Forces and potentials from energy bounds for ¹A′ and ³A′ in BeHeH⁵⁺ (isosceles triangle with apex angle 90°, R = 1 bohr)

Two electrons move in the continuum around fixed nuclei: Be and He are each a distance R from H, at an angle of 90°, where R = 1. In atomic units Ĥ = h₁ + h₂ + 1/r₁₂, with h = −∇²/2 − 4/r_Be − 1/r_H − 2/r_He. Energies omit the nuclear repulsion, 2/1 + 4/1 + 8/1.4142 ≈ 11.657. The point group is Cs, with Be at (0.52, 0, 0), H at (−0.32, −0.55, 0) and He at (−0.87, 0.28, 0). In each of the sectors ¹A′ (totally symmetric) and ³A′, the levels are E₀ ≤ E₁ ≤ …, with each multiplet counted once. What does an enclosure of E₀ prove about the exact state?

Bounds are rounded outwards (lower ones and ρ down, upper ones up), and the factor 2λ + 2c − s is rounded up. Relative widths come from the printed numbers.

Certified lower bounds on the levels of h include −10.452 (1a′), −6.015 (2a′), −4.464 (3a′) and −3.561 (4a′). Their sums bound the levels of Ĥ, as the repulsion is positive. Bazley's projection, 1/r₁₂ ≥ (Q r₁₂ Q)⁻¹ with Q spanned by the pairs of 39 orbitals, restores part of it:

sector | some low configurations without repulsion | Bazley's E₀ ≥ | Bazley's E₁ ≥
¹A′ | (1a′)² −20.904, 1a′ 2a′ −16.467, 1a′ 3a′ −14.916 | −18.789 | −15.524
³A′ | 1a′ 2a′ −16.467, 1a′ 3a′ −14.916, 1a′ 4a′ −14.013 | −15.642 | −14.017

A normalized ψ of K correlated Gaussians has λ = ⟨Ĥ⟩ and r = (Ĥ − λ)ψ. Even with half its kinetic energy, h is certified to stay above −19.9. So with T the electrons' kinetic energy and any s > 0, Ĥ + c ≥ (T + s)/2 for c = 39.8 + s/2. Given ρ ≤ E₁ and μ ≥ ⟨r|(Ĥ + c)⁻¹|r⟩, the weighted Temple inequality bounds λ − E₀ by ε = μ(ρ + c)/(ρ − λ). Where Bazley's bound on E₀ is closer, ε is the distance to that. The part χ of ψ orthogonal to the exact state lies above ρ and has ⟨χ|Ĥ − E₀|χ⟩ ≤ ε, so ‖χ‖² ≤ b = ε/(ρ − λ) and ⟨χ|T|χ⟩ ≤ τ = 2ε + (2λ + 2c − s)b. By hydrogen's inequality ⟨χ|1/r|χ⟩ ≤ ‖χ‖‖∇χ‖, its 1/r₁₂ is at most √(bτ), and its Σ1/r over both electrons twice that. For an operator A ≥ 0, √⟨A⟩ obeys the triangle inequality, so the exact mean lies between the two values (√⟨ψ|A|ψ⟩ ± √⟨χ|A|χ⟩)², once the larger is divided by 1 − b. Each step is rounded outwards, with μ covering the rounding of λ, and each ± has one more unit in its last digit for the rounding of the root before it.

¹A′ has ρ = −15.524, s = 10 and c = 44.8. Some smaller bases give:

K | λ | μ | ε | b | τ | √(T in ψ) ± √τ | exact T
32 | −18.5905 | 0.00206 | 0.0197 | 0.00643 | 0.313 | 3.657 ± 0.561 | [9.5, 18.0]
64 | −18.59129 | 0.000211 | 0.00202 | 0.000659 | 0.0320 | 3.657 ± 0.180 | [12.0, 14.8]
128 | −18.591365 | 2.06×10⁻⁵ | 0.000197 | 6.43×10⁻⁵ | 0.00313 | 3.6566 ± 0.0561 | [12.96, 13.79]

At K = 256 (60 s), λ = −18.5913720 and μ = 2.88×10⁻⁶. Rounding up, ε = 0.0000275, b = 0.0000275/3.0673720 = 8.97×10⁻⁶, τ = 2·0.0000275 + 42.42·8.97×10⁻⁶ = 0.000436 and √(bτ) = 6.26×10⁻⁵.

A | mean in ψ | its root ± √(bound in χ) | exact mean | relative width
T | 13.37035 | 3.6565 ± 0.0210 | [13.21, 13.53] | 2.4%
1/r₁₂ | 2.142037 | 1.46357 ± 0.00793 | [2.118, 2.166] | 2.2%
Σ1/r_Be | 7.25133 | 2.6928 ± 0.0113 | [7.19, 7.32] | 1.8%
Σ1/r_H | 2.11597 | 1.4546 ± 0.0113 | [2.083, 2.149] | 3.1%
Σ1/r_He | 1.49124 | 1.2212 ± 0.0113 | [1.463, 1.520] | 3.8%

³A′ has ρ = −14.017, s = 10 and c = 44.8. Some smaller bases give:

K | λ | μ | ε | b | τ | √(T in ψ) ± √τ | exact T
32 | −15.627 | 0.00603 | 0.015 | 0.00932 | 0.481 | 3.299 ± 0.695 | [6.7, 16.2]
64 | −15.6301 | 0.000824 | 0.0119 | 0.00738 | 0.381 | 3.299 ± 0.619 | [7.1, 15.5]
128 | −15.63044 | 0.000105 | 0.00201 | 0.00125 | 0.0645 | 3.299 ± 0.255 | [9.2, 12.7]

At K = 256 (59 s), λ = −15.630478 and μ = 1.31×10⁻⁵. Rounding up, ε = 0.000250, b = 0.000250/1.613478 = 0.000155, τ = 2·0.000250 + 48.34·0.000155 = 0.00800 and √(bτ) = 0.00112.

A | mean in ψ | its root ± √(bound in χ) | exact mean | relative width
T | 10.88438 | 3.2991 ± 0.0896 | [10.3, 11.5] | 11%
1/r₁₂ | 0.80787 | 0.8988 ± 0.0336 | [0.74, 0.87] | 16%
Σ1/r_Be | 4.89657 | 2.2128 ± 0.0475 | [4.68, 5.11] | 8.8%
Σ1/r_H | 2.30019 | 1.5166 ± 0.0475 | [2.15, 2.45] | 13%
Σ1/r_He | 2.71813 | 1.6487 ± 0.0475 | [2.56, 2.88] | 12%

The total energy E is E₀ ∈ [λ − ε, λ] plus the centres' own [11.6568, 11.6569]. The virial theorem gives the force on a uniform stretch, −R dE/dR = E + ⟨T⟩:

state | E | E + ⟨T⟩ | dE/dR | the frame tends to
¹A′ | [−6.9346, −6.9344] | [6.2754, 6.5956] | [−6.60, −6.27] | expand
³A′ | [−3.9740, −3.9735] | [6.3260, 7.5265] | [−7.6, −6.3] | expand

The exact means are ordered as follows.
T: ³A′ < ¹A′
1/r₁₂: ³A′ < ¹A′
Σ1/r_Be: ³A′ < ¹A′
Σ1/r_H: ¹A′ < ³A′
Σ1/r_He: ¹A′ < ³A′